Flux 0 or π in the Hubbard model on the zigzag ladder

Spin-½ electrons move on an infinite one-dimensional lattice. The bonds are of two types:
  α (first neighbours): j–(j+1)
  β (second neighbours): j–(j+2)
Each site has four bonds.

  H = −Σ_bonds t T_ij + Σ_sites U d_i,

with T_ij = Σ_σ (c†_iσ c_jσ + h.c.), n_i = n_i↑ + n_i↓ and d_i = n_i↑ n_i↓. Here t = 1 and U = 8. In a second model t has the opposite sign on j–(j+2), in every cell. Which has the lower ground-state energy per site e, at n = 1/3, 1/2, 1, 4/3 and 3/2 electrons per site?

Bounds are rounded outwards (lower ones down, upper ones up), and a tiny safety margin can shift even round values. Gaps come from the printed numbers.

Only the product of signs around a ring matters. The mean diagonal element of the k-th power of the matrix −t_ij sums closed walks of k steps. For k = 2 to 5 it is 4, −6, 36 and −100 in the first model, and 4, 6, 36 and 100 in the second, so rings of three sites tell them apart.

Lower bounds come from Anderson's argument. In a symmetry-averaged state equivalent terms have equal means, so one cell of H − μ Σ n_i has the same mean as any cluster operator h with the same total coefficient for each type of term. That mean is at least the lowest level of h over all particle numbers. In the second model the symmetries may change signs of c, so within a type a hopping on a reversed bond counts with a minus sign. The coefficients are optimized on the sites 0 1 2 3, and then on 0 1 2 3 4 5 6 7, there with T_ij and S_i·S_j allowed on further pairs (S_i the spin at i), in 9 s a point. Upper bounds are from matrix-product states of bond dimension up to 56. The gap between the two is given relative to the energy that the upper bound gains over uncorrelated sites, filled at random so as to minimize just the on-site terms.

For the first model at n = 1, with sites numbered from 1 as listed, the coefficients on four sites, at μ = 5, round to
  h = −0.68(T_12 + T_34)/2 − 0.32 T_23 − (T_13 + T_24)/2 + 1.43(d_1 + d_4)/2 + 6.57(d_2 + d_3)/2 − 1.26(n_1 + n_4)/2 − 3.74(n_2 + n_3)/2.
With 0, 1, 2, … electrons the lowest levels are about 0.00, −2.56, −4.61, −5.32, −5.917, −5.81, −5.32, −3.75, −2.00. The proved minimum gives e ≥ −5.9171 + 5 ≥ −0.918.

For the second, the coefficients on four sites, at μ = 2.62, round to
  h = −0.68(T_12 + T_34)/2 − 0.32 T_23 + (T_13 + T_24)/2 + 1.43(d_1 + d_4)/2 + 6.57(d_2 + d_3)/2 + 0.02(n_1 + n_4)/2 − 2.64(n_2 + n_3)/2.
The levels are about 0.00, −1.66, −3.13, −3.527, −3.537, −2.85, −2.04, 0.11, 2.76. The proved minimum gives e ≥ −3.5371 + 2.62 ≥ −0.918.

The table's other lower bounds, including all those on 8 sites, come from separate certificates that are not shown. Unless stated otherwise, what follows uses the better lower bound in each row.
n | model | lower bound, 4 sites | lower bound, 8 sites | upper bound | uncorrelated sites | gap
1/3 | first | −1.235 | −1.122 | −1.067 | 0 | 5.2%
1/3 | second | −0.751 | −0.692 | −0.654 | 0 | 5.8%
1/2 | first | −1.700 | −1.350 | −1.258 | 0 | 7.3%
1/2 | second | −1.082 | −0.913 | −0.836 | 0 | 9.2%
1 | first | −0.918 | −0.493 | −0.439 | 0 | 12%
1 | second | −0.918 | −0.493 | −0.439 | 0 | 12%
4/3 | first | 1.493 | 1.698 | 1.768 | 2.667 | 7.8%
4/3 | second | 1.180 | 1.413 | 1.487 | 2.667 | 6.3%
3/2 | first | 2.918 | 3.087 | 3.160 | 4.000 | 8.7%
3/2 | second | 2.300 | 2.650 | 2.742 | 4.000 | 7.3%

The second energy minus the first lies, at
  n = 1/3: between −0.692 + 1.067 = 0.375 and −0.654 + 1.122 = 0.468, so the first model is lower.
  n = 1/2: between −0.913 + 1.258 = 0.345 and −0.836 + 1.350 = 0.514, so the first model is lower.
  n = 1: between −0.493 + 0.439 = −0.054 and −0.439 + 0.493 = 0.054, so these bounds do not decide. The energies are in fact equal: up to signs of c the second model reverses every t, and so does particle–hole conjugation.
  n = 4/3: between 1.413 − 1.768 = −0.355 and 1.487 − 1.698 = −0.211, so the second model is lower.
  n = 3/2: between 2.650 − 3.160 = −0.51 and 2.742 − 3.087 = −0.345, so the second model is lower.
The 4-site bounds already decide n = 1/3, 1/2, 4/3 and 3/2. By continuity the two energies cross between n = 1/2 and 4/3.